Certified correlations of the spin-½ Heisenberg J₁–J₄ chain

Each site n ∈ ℤ has a spin Sₙ of length ½ (ħ = 1), and

H = Σₙ [Sₙ·Sₙ₊₁ − 0.75 Sₙ·Sₙ₊₄].

Bound the mean of O = Sₙ·Sₙ₊₄, averaged over n, in every ground state, and then other correlations.

Bounds, including those on probabilities, are rounded outwards (lower ones down, upper ones up). Widths and probabilities come from the printed bounds.

The spectrum of O runs from −0.75 to 0.25. A matrix-product state of bond dimension χ = 48 has energy at most U = −0.5607 per site. A ground state of H is a trial state for H + tΣₙO, so if that operator's energy is at least L(t), then t⟨O⟩ ≥ L(t) − U.

For t = 1, that operator is the sum of the translates of

K = 0.25 S₁·S₂ + 0.25 S₂·S₃ + 0.25 S₃·S₄ + 0.25 S₄·S₅ + 0.25 S₁·S₅.

The sectors of K begin at −(3 + 2√5)/16 ≈ −0.46701 for total spin ½, −0.140 for 3/2 and 0.3125 for 5/2. So ⟨O⟩ ≥ (−0.468 + 0.5607)/1 ≥ 0.092.

Averaged over translations, any state's density matrix on S₁…S₉ has equal marginals on its first and last eight spins. Minimizing the energy over all such matrices, at round values of t picked with hindsight from the optimization below, gives:

t | L(t) | ⟨O⟩
−10 | −3.045 | ≤ 0.249
−5 | −1.800 | ≤ 0.248
−2 | −1.060 | ≤ 0.250
0.2 | −0.5471 | ≥ 0.068
0.5 | −0.490 | ≥ 0.141
1 | −0.432 | ≥ 0.128

With t optimized for each side, and shown rounded, the interval closes as follows. Each row rests on separate certificates, which are not printed. At infinite t, H drops out, which leaves a bound on O alone, such as an end of its spectrum. Widths are fractions of the operator's spectral range.

cluster | L(0) | best t (lower, upper) | ⟨O⟩ | width | time
S₁…S₅ | −0.635 | 0.8664, −∞ | 0.135 to 0.25 | 12% | 0.04 s
S₁…S₆ | −0.635 | 0.896, −∞ | 0.137 to 0.25 | 11% | 0.05 s
S₁…S₇ | −0.603 | 0.797, −∞ | 0.139 to 0.25 | 11% | 0.07 s
S₁…S₈ | −0.603 | 0.796, −∞ | 0.139 to 0.25 | 11% | 0.1 s
S₁…S₉ | −0.589 | 0.67, −4.2 | 0.146 to 0.248 | 10% | 0.4 s

Without any U, S₁…S₉ allows −0.501 to 0.25; with U = −0.437 (χ = 1), 0.009 to 0.25; with U = −0.533 (χ = 2), 0.109 to 0.25; with U = −0.549 (χ = 4), 0.129 to 0.25.

The same method bounds other means. The last two columns, from the density matrix that gives L(0) and from the trial state, are uncertified.

operator | spectral range | proved on S₁…S₉ | width | at L(0) | trial state
Sₙ·Sₙ₊₁ | 1 | −0.451 to −0.374 | 7.7% | −0.428 | −0.416
Sₙ·Sₙ₊₄ | 1 | 0.146 to 0.248 | 10% | 0.215 | 0.192
Sₙ·Sₙ₊₂ | 1 | 0.168 to 0.249 | 8.1% | 0.229 | 0.223
Sₙ·Sₙ₊₃ | 1 | −0.345 to −0.163 | 18% | −0.256 | −0.231
Sₙ·Sₙ₊₅ | 1 | −0.400 to −0.148 | 25% | −0.271 | −0.205
Sₙ·Sₙ₊₆ | 1 | 0.115 to 0.248 | 13% | 0.215 | 0.168
Sₙ·Sₙ₊₇ | 1 | −0.350 to −0.099 | 25% | −0.256 | −0.163

These averages over n have consequences. The spins Sₙ and Sₙ₊₁ are entangled for at least some n, as −0.374 < −0.25, the limit for separable states, and form a singlet with mean probability 62.4 to 70.1%.